Free energy of the spin-½ compass–Heisenberg model on the square lattice with axial second neighbours at T = 12

The infinite square lattice with axial second neighbours has a site at each integer (x,y). Sites that differ by (1,0) share a bond of type 1, that differ by (0,1) share a bond of type 2, and those that differ by (2,0) share a bond of type 3. Each site has Pauli matrices X, Y, Z, and H is the sum of 3 XᵢXⱼ + YᵢYⱼ + ZᵢZⱼ over bonds of type 1, XᵢXⱼ + 3 YᵢYⱼ + ZᵢZⱼ over bonds of type 2 and XᵢXⱼ + YᵢYⱼ + 3 ZᵢZⱼ over bonds of type 3. Bound f = −T ln tr e^(−H/T) per site.

Bounds are rounded outwards (lower ones down, upper ones up). Gaps and their scale Δ come from the printed numbers, and Δ is rounded up.

Cover the lattice with copies of a tile of N sites. The product of their Gibbs states gives Nf ≤ −T ln tr e^(−H_tile/T) + ⟨cut bonds⟩ (Gibbs–Bogoliubov). For a lower bound, put bonds related by H's symmetries in one class, and divide each coupling in the tile by the share of its class that the tiles keep. H is then the mean of that tiling's symmetric images, and as f is concave in H, Nf is at least the scaled tile's free energy.

The tile 1 = (0,0), 2 = (0,1), repeated by (1,0) and (0,2), has these levels.
even number of ↓: on ↑↑, ↓↓, [1, −2; −2, 1] gives −1, 3
odd number of ↓: on ↑↓, ↓↑, [−1, 4; 4, −1] gives −5, 3
The trace is e^(5/12) + e^(1/12) + 2e^(−1/4) ≈ 4.1614, and the cut bonds average zero, so f ≤ −8.5551. It lacks a class of bond, and so gives no lower bound.

The tile 1 = (−1,0), 2 = (0,0), 3 = (1,0), repeated by (3,0) and (0,1), has these levels.
even number of ↓: on ↑↑↑, ↑↓↓, ↓↑↓, ↓↓↑, [5, 2, 0, 2; 2, −3, 4, 2; 0, 4, 1, 4; 2, 2, 4, −3] gives −6.175, −5, 3.796, 7.379
odd number of ↓: on ↑↑↓, ↑↓↑, ↓↑↑, ↓↓↓, [−3, 4, 2, 2; 4, 1, 4, 0; 2, 4, −3, 2; 2, 0, 2, 5] gives −6.175, −5, 3.796, 7.379
With them unrounded, the trace is 2e^(0.514624) + 2e^(5/12) + 2e^(−0.31637) + 2e^(−0.61492) ≈ 8.9188, so f ≤ −8.7526.

The tile 1 = (−2,0), 2 = (−1,0), 3 = (0,0), 4 = (1,0), repeated by (4,0) and (0,1), has these levels.
even number of ↓: the characteristic polynomial has the factor E⁴ − 198E² − 8E + 7869, and the levels are −11.910, −7.465, 1 − 2√17, −1 − 4√2, −1 + 4√2, 7.374, 1 + 2√17, 12.001
odd number of ↓: −3 − 2√5, −5 (×2), 1 − 2√5, −3 + 2√5, 3, 1 + 2√5, 11
With them unrounded, the trace is e^(0.99) + e^(0.62) + e^(0.62) + e^(0.60) + e^(0.55) + … ≈ 19.11167, so f ≤ −8.8508.

These are the bounds from the most compact tiles found, with times that leave out that search.
N | bonds kept | f ≥ | f ≤ | time
2 | 1 of 6 | – | −8.5551 | <0.01 s
3 | 3 of 9 | – | −8.7526 | <0.01 s
4 | 5 of 12 | – | −8.8508 | <0.01 s
5 | 7 of 15 | – | −8.9093 | <0.01 s
6 | 9 of 18 | −10.9435 | −8.9773 | 0.02 s
7 | 11 of 21 | −10.7864 | −8.9991 | 0.03 s
8 | 14 of 24 | −10.5107 | −9.0730 | 0.05 s
9 | 16 of 27 | −10.5135 | −9.0791 | 0.2 s
10 | 19 of 30 | −10.3523 | −9.1299 | 0.7 s

Now order the sites by y, then x. Give each a shield, a few earlier sites, and let h be its bonds to earlier sites. By strong subadditivity, f is at least the mean over sites of ⟨h⟩ − T[S(site and shield) − S(shield)]. Each term alone is at least −T ln λmax(R), where R is e^(−h/T) traced over the site.
(0,0) has the earlier neighbours (−1,0), (−2,0), (0,−1), and R has eigenvalues 2.126 (×4), 2.366 (×4). Its shield then grows by (2,−1), (1,−1), (3,−1).
So −12 ln(2.366) gives f ≥ −10.34. The Markov entropy decomposition instead minimizes that mean over density matrices that agree wherever their images under H's symmetries overlap, with shields grown to k sites. Its gap to the best tiling's f ≤ −9.1299 is given relative to Δ = 1.31, the most that the best lower bound lets f lie below −T ln 2.
k | unknown averages | f ≥ | gap/Δ | time
3 | 36 | −9.8509 | 55% | 0.09 s
4 | 120 | −9.7814 | 50% | 0.2 s
5 | 291 | −9.6416 | 39% | 2 s
6 | 1593 | −9.6275 | 38% | 110 s

These are some uncertified averages in the density matrices that attain those bounds.
average | k = 3 | k = 4 | k = 6
⟨XX⟩ on (0,0), (1,0) | −0.212 | −0.209 | −0.193
⟨YY⟩ on (0,0), (1,0) | −0.113 | −0.163 | −0.082
⟨ZZ⟩ on (0,0), (1,0) | −0.069 | −0.076 | −0.062
⟨XX⟩ on (0,0), (0,1) | −0.172 | −0.186 | −0.106
⟨YY⟩ on (0,0), (0,1) | −0.253 | −0.250 | −0.240
⟨ZZ⟩ on (0,0), (0,1) | −0.201 | −0.147 | −0.118
⟨XX⟩ on (0,0), (2,0) | −0.051 | −0.041 | −0.052
⟨YY⟩ on (0,0), (2,0) | −0.158 | −0.080 | −0.097
⟨ZZ⟩ on (0,0), (2,0) | −0.250 | −0.243 | −0.236

For comparison, the high-temperature series −T ln 2 − (33/2)T⁻¹ + 4T⁻² + (2485/12)T⁻³ is no bound. It is set beside the bounds on f here.
T | k = 4 ≥ | tiles ≤ | series
48 | −33.655 | −33.487 | −33.611
24 | −17.395 | −17.061 | −17.301
12 | −9.782 | −9.129 | −9.545
6 | −6.790 | −5.583 | −5.839
3 | −6.191 | −4.247 | 0.535